Two-dimensional He in a cavity of radius 0.6: a lower bound from the local energy, built term by term

Electrons 1 and 2 move in the xy plane around a fixed nucleus of charge 2. Their distances from it are a and b, and from each other u, and ∇ acts on the coordinates of both. A hard wall confines them to a ≤ 0.6 and b ≤ 0.6. E is the ground-state energy. In atomic units
  H = −∇²/2 + V, with V = −2/a − 2/b + 1/u.
A large variational calculation gives E ≈ −7.9826 (computed). The task is to prove a lower bound without a basis set.

Use Hylleraas's coordinates s = a + b, t = a − b and u. Let p = ab, and let c = (a² + b² − u²)/(2ab) be the cosine of the angle at the nucleus. So V = 1/u − 2s/p, and the configurations are |t| ≤ u ≤ s, with a ≤ 0.6 and b ≤ 0.6. The lowest state is unique and has no nodes, so it is a function of s, t and u that is even in t. With Δ = ∇²,
  |∇s|² = 2, |∇t|² = 2, |∇u|² = 2, ∇s·∇t = 0, ∇s·∇u = s(1 − c)/u, ∇t·∇u = t(1 + c)/u, Δs = s/p, Δt = −t/p, Δu = 2/u.

The local energy of φ = exp(−S) is
  W = Hφ/φ = V + ΔS/2 − |∇S|²/2.
For any state ψ of this form, integration by parts gives ⟨ψ|H − W|ψ⟩ = ∫|∇ψ − ψ∇φ/φ|²/2 ≥ 0, so E ≥ inf W (Barta's inequality). Here S must be finite inside the region. It may have cusps, but no kink across a surface, which would add a delta function to W. W is concave in the coefficients of S, so optimizing them is a convex problem with one constraint for each configuration, and only a few constraints are active. Adding a multiple of f to S changes W at the rate Δf/2 − ∇S·∇f. It can raise the best bound by at most its coefficient times the sum of these rates, weighted by the active constraints' Lagrange multipliers. Limits are for ε → 0⁺. Where W diverges, the constraint is that its leading coefficient is not negative, and the rates are those of that coefficient. The rates use the printed coefficients. Multipliers and optimized values are only computed. The multipliers add up to 1, apart from those where W diverges, and negligible ones are left out. “Proved” means that W ≥ the bound, with its denominators cleared, was verified rigorously for all configurations by Bernstein subdivision. Proved bounds are rounded down, and the gaps and their percentages come from the bounds and E as printed.

Start with S = αs + βu + γ(ln(0.36 − a²) + ln(0.36 − b²)), for which
  W = (β + 1)/u − β² + (α − 4)s/(2p) − 2γ/(0.36 − a²) − 2γa²/(0.36 − a²)² − 2γ/(0.36 − b²) − 2γb²/(0.36 − b²)² − (α − γa/(0.36 − a²) − γb/(0.36 − b²))² − (γb/(0.36 − b²) − γa/(0.36 − a²))² − βs(1 − c)(α − γa/(0.36 − a²) − γb/(0.36 − b²))/u − βt(1 + c)(γb/(0.36 − b²) − γa/(0.36 − a²))/u.
With γ = −0.2, β = −0.3 and α = 4, E ≥ −13 is proved, which leaves a gap of 5.0 to the computed E.
At the optimum, the active constraints are:
  (1) s = 0.77, t = 0, u = 0.39 (61° apart as seen from the nucleus): multiplier 0.62
  (2) s = 0.451, t = 0.347, u = 0.347 (in line on the same side of the nucleus): multiplier 0.38
  (3) s = 0.1 + ε, t = 0.1, u = 0.1 (electron 2 at the nucleus, in line on the same side of the nucleus): εW → α − 4, multiplier 3.5
Constraint (1) lies on t = 0, where
  W = −β²(s² − u²)/s² + 2(α − 4)/s + (β + 1)/u − 400γ/(36 − 25s²) − 10000γs²/(36 − 25s²)² − (α + βu/s − 100γs/(36 − 25s²))².

Each new term comes from a scan of simple ones, with constants sized from the variational wave function. Every candidate in turn is added, with all the coefficients roughly optimized, and one is picked by how much of the gap it closes, with a penalty for a long Δf. The other candidates shown are sampled afterwards, favouring those that gain, but leaving out any that beat it or nearly tie. Pairs of the candidates shown are tried too, though some may be skipped. A pair is kept only if it looks clearly better than those tried that include the term picked and have no tiny coefficient. The search also tries dropping a term that it added earlier, or changing any constant in it. These tries are reported only when they are adopted.

Round 1. About 120 candidates are tried for a term δf, including these:
  f = a² + b², Δf = 8.
  f = ln(0.5 + a) + ln(0.5 + b), Δf = 1/(a(0.5 + a)) − 1/(0.5 + a)² + 1/(b(0.5 + b)) − 1/(0.5 + b)².
  f = s²/(1 + s), Δf = 4/(1 + s) + 2s²/(p(1 + s)) − 8s/(1 + s)² − s³/(p(1 + s)²) + 4s²/(1 + s)³.
  f = t²/(0.1 + u)², Δf = 4/(0.1 + u)² − 2t²/(p(0.1 + u)²) − 4t²(3 + 2c)/(u(0.1 + u)³) + 12t²/(0.1 + u)⁴.
  f = ln(0.5 + s² + t²), Δf = 32(1 + s² + t²)/(1 + 2s² + 2t²)².
With all the coefficients optimized again:
  f | rates at (1), (2), (3) | weighted sum | best δ | bound
  a² + b² | −3.0, −0.040, 0 | −1.9 | −2.2 | −10.3
  ln(0.5 + a) + ln(0.5 + b) | −8.7, 3.7, 2 | 3.0 | 2.2 | −10.7
  s²/(1 + s) | −4.1, 1.7, 0.17 | −1.3 | no gain (meaning under about 1% of what is left to gain)
  t²/(0.1 + u)² | 8.3, −40, −5 | −28 | no gain
  ln(0.5 + s² + t²) | −7.6, −2.0, 0 | −5.5 | −0.60 | −10.4
Keep a² + b², so that S = αs + βu + γ(ln(0.36 − a²) + ln(0.36 − b²)) + δ(a² + b²).
With δ = −2.2, γ = −1, β = −0.2 and α = 4.03, E ≥ −10.4 is proved, which leaves a gap of 2.4.
At the optimum, the active constraints are:
  (1) s = 0.399, t = 0.296, u = 0.296 (in line on the same side of the nucleus): multiplier 0.71
  (2) s = 0.45, t = 0, u = 0.44 (156° apart as seen from the nucleus): multiplier 0.29
  (3) s = 1.2 − ε, t = 0, u = ε (electrons 1 and 2 together, both at the wall): ε²W → −4γ² − 4γ, multiplier 0.52

Round 2. About 110 candidates are tried for a term ηf, including these:
  f = t²u², Δf = 8t²(2 + c) + 4u² − 2t²u²/p.
  f = su, Δf = 2s(2 − c)/u + su/p.
  f = (s² + t²)², Δf = 48(s² + t²).
  f = t²/u, Δf = −2t²(1 + 2c)/u³ + 4/u − 2t²/(up).
  f = ln(0.3 + s − u), Δf = −2/(u(0.3 + s − u)) + s/(p(0.3 + s − u)) − 4/(0.3 + s − u)² + 2s(1 − c)/(u(0.3 + s − u)²).
  f = u²/(0.3 + u), Δf = 8/(0.3 + u) − 10u/(0.3 + u)² + 4u²/(0.3 + u)³.
With all the coefficients optimized again:
  f | rates at (1), (2), (3) | weighted sum | best η | bound
  t²u² | 0.70, 0.39, 0 | 0.61 | 0.16 | −10.23
  su | 1.5, −2.6, 0 | 0.31 | 0.17 | −10.27
  (s² + t²)² | 1.9, 1.7, 0 | 1.8 | 0.13 | −10.13
  t²/u | −21, 4.5, 0 | −14 | −0.091 | −9.41
  ln(0.3 + s − u) | −14, 5.9, 0 | −8.2 | −0.057 | −9.99
  u²/(0.3 + u) | 2.7, −4.7, 0 | 0.55 | 0.91 | −9.84
Keep t²/u, so that S = αs + βu + γ(ln(0.36 − a²) + ln(0.36 − b²)) + δ(a² + b²) + ηt²/u.
With η = −0.09, δ = −1.9, γ = −1, β = −0.4 and α = 3.83, E ≥ −9.47 is proved, which leaves a gap of 1.5.
At the optimum, the active constraints are:
  (1) s = 0.47, t = 0, u = 0.25 (64° apart as seen from the nucleus): multiplier 1
  (2) s = 1.2 − ε, t = 0, u = ε (electrons 1 and 2 together, both at the wall): ε²W → −4γ² − 4γ, multiplier 0.59
  (3) s = 0.1 + ε, t = 0.1, u = 0.1 (electron 2 at the nucleus, in line on the same side of the nucleus): εW → α − 2η − 4, multiplier 0.37
  (4) s = 1.02ε, t = ε, u = 1.02ε (both at the nucleus, in line on opposite sides of the nucleus): the coefficient of 1/ε in W, multiplier 0.077

Round 3. About 110 candidates are tried for a term ζf, including these:
  f = t²/s, Δf = 4/s + 4t²/s³ − 3t²/(sp).
  f = (s² + t²)².
  f = u², Δf = 8.
  f = u²/(0.5 + s²), Δf = 8/(0.5 + s²) − 8s²(1 − c)/(0.5 + s²)² − 4u²/(0.5 + s²)² − 2s²u²/(p(0.5 + s²)²) + 16s²u²/(0.5 + s²)³.
  f = u/(0.5 + s), Δf = 2/(u(0.5 + s)) − 2s(1 − c)/(u(0.5 + s)²) − su/(p(0.5 + s)²) + 4u/(0.5 + s)³.
With all the coefficients optimized again:
  f | rates at (1), (2), (3), (4) | weighted sum | best ζ | bound
  t²/s | 4.3, 0, −3, −140 | −7.6 | −0.024 | −9.34
  (s² + t²)² | 1.8, 0, 0, 0 | 1.8 | 0.059 | −9.34
  u² | 2.0, 0, 0, 0 | 2 | 0.26 | −8.98
  u²/(0.5 + s²) | 2.4, 0, −0.0077, 0 | 2.4 | no gain
  u/(0.5 + s) | 0.59, 0, −0.28, 2.0 | 0.64 | no gain
Keep u², so that S = αs + βu + γ(ln(0.36 − a²) + ln(0.36 − b²)) + δ(a² + b²) + ηt²/u + ζu².
With ζ = 0.26, η = −0.08, δ = −2, γ = −1, β = −0.51 and α = 3.85, E ≥ −9.01 is proved, which leaves a gap of 1.0.
At the optimum, the active constraints are:
  (1) s = 0.379, t = 0.188, u = 0.245 (57° apart as seen from the nucleus): multiplier 0.77
  (2) s = 0.66, t = 0, u = 0.66 (in line on opposite sides of the nucleus): multiplier 0.23
  (3) s = 1.6ε, t = ε, u = 1.6ε (both at the nucleus, in line on opposite sides of the nucleus): εW → 80α/39 + 5β/8 − 2165η/19968 − 2365/312, multiplier 1.4
  (4) s = 1.2 − ε, t = 0, u = ε (electrons 1 and 2 together, both at the wall): ε²W → −4γ² − 4γ, multiplier 0.59
Constraint (2) lies on s = u, t = 0, where
  W = (2α + β + 2η − 7)/u + 4δ + 4ζ − 400γ/(36 − 25u²) − 10000γu²/(36 − 25u²)² − (α + β + δu + 2ζu − 100γu/(36 − 25u²))².

Round 4. About 110 candidates are tried for a term κf, including these:
  f = u³/s², Δf = 6u(1 + 2c)/s² + 12u³/s⁴ − 2u³/(s²p).
  f = ln(0.2 + s² + t²), Δf = 40(2 + 5s² + 5t²)/(1 + 5s² + 5t²)².
  f = a²/(0.05 + a) + b²/(0.05 + b), Δf = 4/(0.05 + a) − 5a/(0.05 + a)² + 2a²/(0.05 + a)³ + 4/(0.05 + b) − 5b/(0.05 + b)² + 2b²/(0.05 + b)³.
  f = t⁴/s³, Δf = 24t²/s³ + 24t⁴/s⁵ − 7t⁴/(s³p).
  f = t²u/s², Δf = 2t²(1 + 4c)/(s²u) + 4u/s² + 12t²u/s⁴ − 4t²u/(s²p).
  f = s²t², Δf = 4s² + 4t².
With all the coefficients optimized again:
  f | rates at (1), (2), (3), (4) | weighted sum | best κ | bound
  u³/s² | 12, −11, −2.2, 0 | 3.6 | 0.010 | −8.96
  ln(0.2 + s² + t²) | −1.0, −12, 0, 0 | −3.5 | −0.050 | −8.87
  a²/(0.05 + a) + b²/(0.05 + b) | −0.70, −6.7, 0, 0 | −2.1 | −0.056 | −8.92
  t⁴/s³ | 8.2, 0, 1.9, 0 | 9.0 | 0.0024 | −8.96
  t²u/s² | 6.7, 3.0, −1.2, 0 | 4.2 | 0.0054 | −8.96
  s²t² | 0.12, 0.87, 0, 0 | 0.29 | 0.54 | −8.85
Keep s²t², so that S = αs + βu + γ(ln(0.36 − a²) + ln(0.36 − b²)) + δ(a² + b²) + ηt²/u + ζu² + κs²t².
With κ = 0.5, ζ = 0.3, η = −0.09, δ = −2, γ = −0.997, β = −0.53 and α = 3.856, E ≥ −8.88 is proved, which leaves a gap of 0.90.
At the optimum, the active constraints are:
  (1) s = 0.356, t = 0.194, u = 0.245 (60° apart as seen from the nucleus): multiplier 0.81
  (2) s = 0.58, t = 0, u = 0.58 (in line on opposite sides of the nucleus): multiplier 0.15
  (3) s = 0.79, t = 0.27, u = 0.79 (in line on opposite sides of the nucleus): multiplier 0.04
  (4) s = 1.54ε, t = 0.54ε, u = 1.54ε (both at the nucleus, in line on opposite sides of the nucleus): the coefficient of 1/ε in W, multiplier 1.3

Round 5. About 110 candidates are tried for a term νf, including these:
  f = ln(0.2 + s + u), Δf = 2/(u(0.2 + s + u)) + s/(p(0.2 + s + u)) − 4/(0.2 + s + u)² − 2s(1 − c)/(u(0.2 + s + u)²).
  f = ln(0.05 + s²), Δf = 4/(0.05 + s²) + 2s²/(p(0.05 + s²)) − 8s²/(0.05 + s²)².
  f = u²/(s + u), Δf = 2(4s³ − s²u − 2su² − 3t²u)/((s + u)²(s² − t²)).
  f = st²/(0.1 + s² + t²), Δf = 4s/(0.1 + s² + t²) − st²/(p(0.1 + s² + t²)) − 32st²/(0.1 + s² + t²)² − 2s³t²/(p(0.1 + s² + t²)²) + 2st⁴/(p(0.1 + s² + t²)²) + 16s³t²/(0.1 + s² + t²)³ + 16st⁴/(0.1 + s² + t²)³.
  f = t²u/s².
  f = u²/(0.5 + s)³, Δf = 8/(0.5 + s)³ − 12s(1 − c)/(0.5 + s)⁴ − 3su²/(p(0.5 + s)⁴) + 24u²/(0.5 + s)⁵.
  f = t²/(0.1 + s), Δf = 4/(0.1 + s) − 2t²/(p(0.1 + s)) − st²/(p(0.1 + s)²) + 4t²/(0.1 + s)³.
With all the coefficients optimized again:
  f | rates at (1), (2), (3), (4) | weighted sum | best ν | bound
  ln(0.2 + s + u) | −3.2, −12, −21, 11 | 9.1 | 0.015 | −8.77
  ln(0.05 + s²) | −6.8, −21, −42, 0 | −10 | −0.020 | −8.71
  u²/(s + u) | 2.0, −4.2, −9.6, 0.12 | 0.76 | 0.37 | −8.63
  st²/(0.1 + s² + t²) | −1.4, 2.7, −3.7, 0 | −0.88 | −0.049 | −8.83
  t²u/s² | 7.0, 3.4, −3.4, 0.81 | 7.1 | 0.012 | −8.80
  u²/(0.5 + s)³ | 3.9, −3.4, −2.6, 0 | 2.5 | 0.080 | −8.70
  t²/(0.1 + s) | 1.5, 2.9, −3.1, 0 | 1.5 | 0.029 | −8.82
Keep u²/(s + u), so that S = αs + βu + γ(ln(0.36 − a²) + ln(0.36 − b²)) + δ(a² + b²) + ηt²/u + ζu² + κs²t² + νu²/(s + u).
With ν = 0.4, κ = 0.8, ζ = 0.3, η = −0.072, δ = −2.1, γ = −0.989, β = −0.833 and α = 3.96, E ≥ −8.65 is proved, which leaves a gap of 0.67.
At the optimum, the active constraints are:
  (1) s = 0.377, t = 0.22, u = 0.26 (54° apart as seen from the nucleus): multiplier 0.47
  (2) s = 0.44, t = 0, u = 0.44 (in line on opposite sides of the nucleus): multiplier 0.36
  (3) s = 0.47, t = 0, u = 0.09 (22° apart as seen from the nucleus): multiplier 0.14
  (4) s = 0.7, t = 0.38, u = 0.7 (in line on opposite sides of the nucleus): multiplier 0.03
  (5) s = 1.26ε, t = ε, u = 1.26ε (both at the nucleus, in line on opposite sides of the nucleus): the coefficient of 1/ε in W, multiplier 0.63

Round 6. About 110 candidates are tried for a term τf, including these:
  f = 1/(0.2 + s + u), Δf = −2/(u(0.2 + s + u)²) − s/(p(0.2 + s + u)²) + 8/(0.2 + s + u)³ + 4s(1 − c)/(u(0.2 + s + u)³).
  f = ln(0.1 + s² + t²), Δf = 160(1 + 5s² + 5t²)/(1 + 10s² + 10t²)².
  f = 1/(0.5 + s + u), Δf = −2/(u(0.5 + s + u)²) − s/(p(0.5 + s + u)²) + 8/(0.5 + s + u)³ + 4s(1 − c)/(u(0.5 + s + u)³).
  f = a³ + b³, Δf = 9s.
  f = s²u, Δf = 2s²(3 − 2c)/u + 4u + 2s²u/p.
With all the coefficients optimized again:
  f | rates at (1), (2), (3), (4), (5) | weighted sum | best τ | bound
  1/(0.2 + s + u) | 7.6, 14, 0.042, 17, −130 | −73 | −0.00080 | −8.60
  ln(0.1 + s² + t²) | −4.3, −6.1, −9.2, −49, 0 | −7.0 | −0.029 | −8.49
  1/(0.5 + s + u) | 2.9, 8.0, −1.6, 12, −20 | −8.2 | −0.0037 | −8.61
  a³ + b³ | 0.44, 0.80, 0.67, −12, 0 | 0.23 | 0.36 | −8.56
  s²u | 1.1, 0.12, 2.5, −23, 0 | 0.22 | 0.059 | −8.62
Keep ln(0.1 + s² + t²), so that S = αs + βu + γ(ln(0.36 − a²) + ln(0.36 − b²)) + δ(a² + b²) + ηt²/u + ζu² + κs²t² + νu²/(s + u) + τ ln(0.1 + s² + t²).
With τ = −0.03, ν = 0.4, κ = 0.5, ζ = 0.3, η = −0.062, δ = −1.96, γ = −0.996, β = −0.84 and α = 3.983, E ≥ −8.51 is proved, which leaves a gap of 0.53.

In all, S = 3.983s − 0.84u − 0.996(ln(0.36 − a²) + ln(0.36 − b²)) − 1.96(a² + b²) − 0.062t²/u + 0.3u² + 0.5s²t² + 0.4u²/(s + u) − 0.03 ln(0.1 + s² + t²)
gives E ≥ −8.51. The gap is 11% of the first one. Optimized, all the terms give −8.49, and leaving out one that was added earlier would give:
  without a² + b²: −10.2
  without t²/u: −8.84
  without u²: −8.92
  without s²t²: −8.65
  without u²/(s + u): −8.74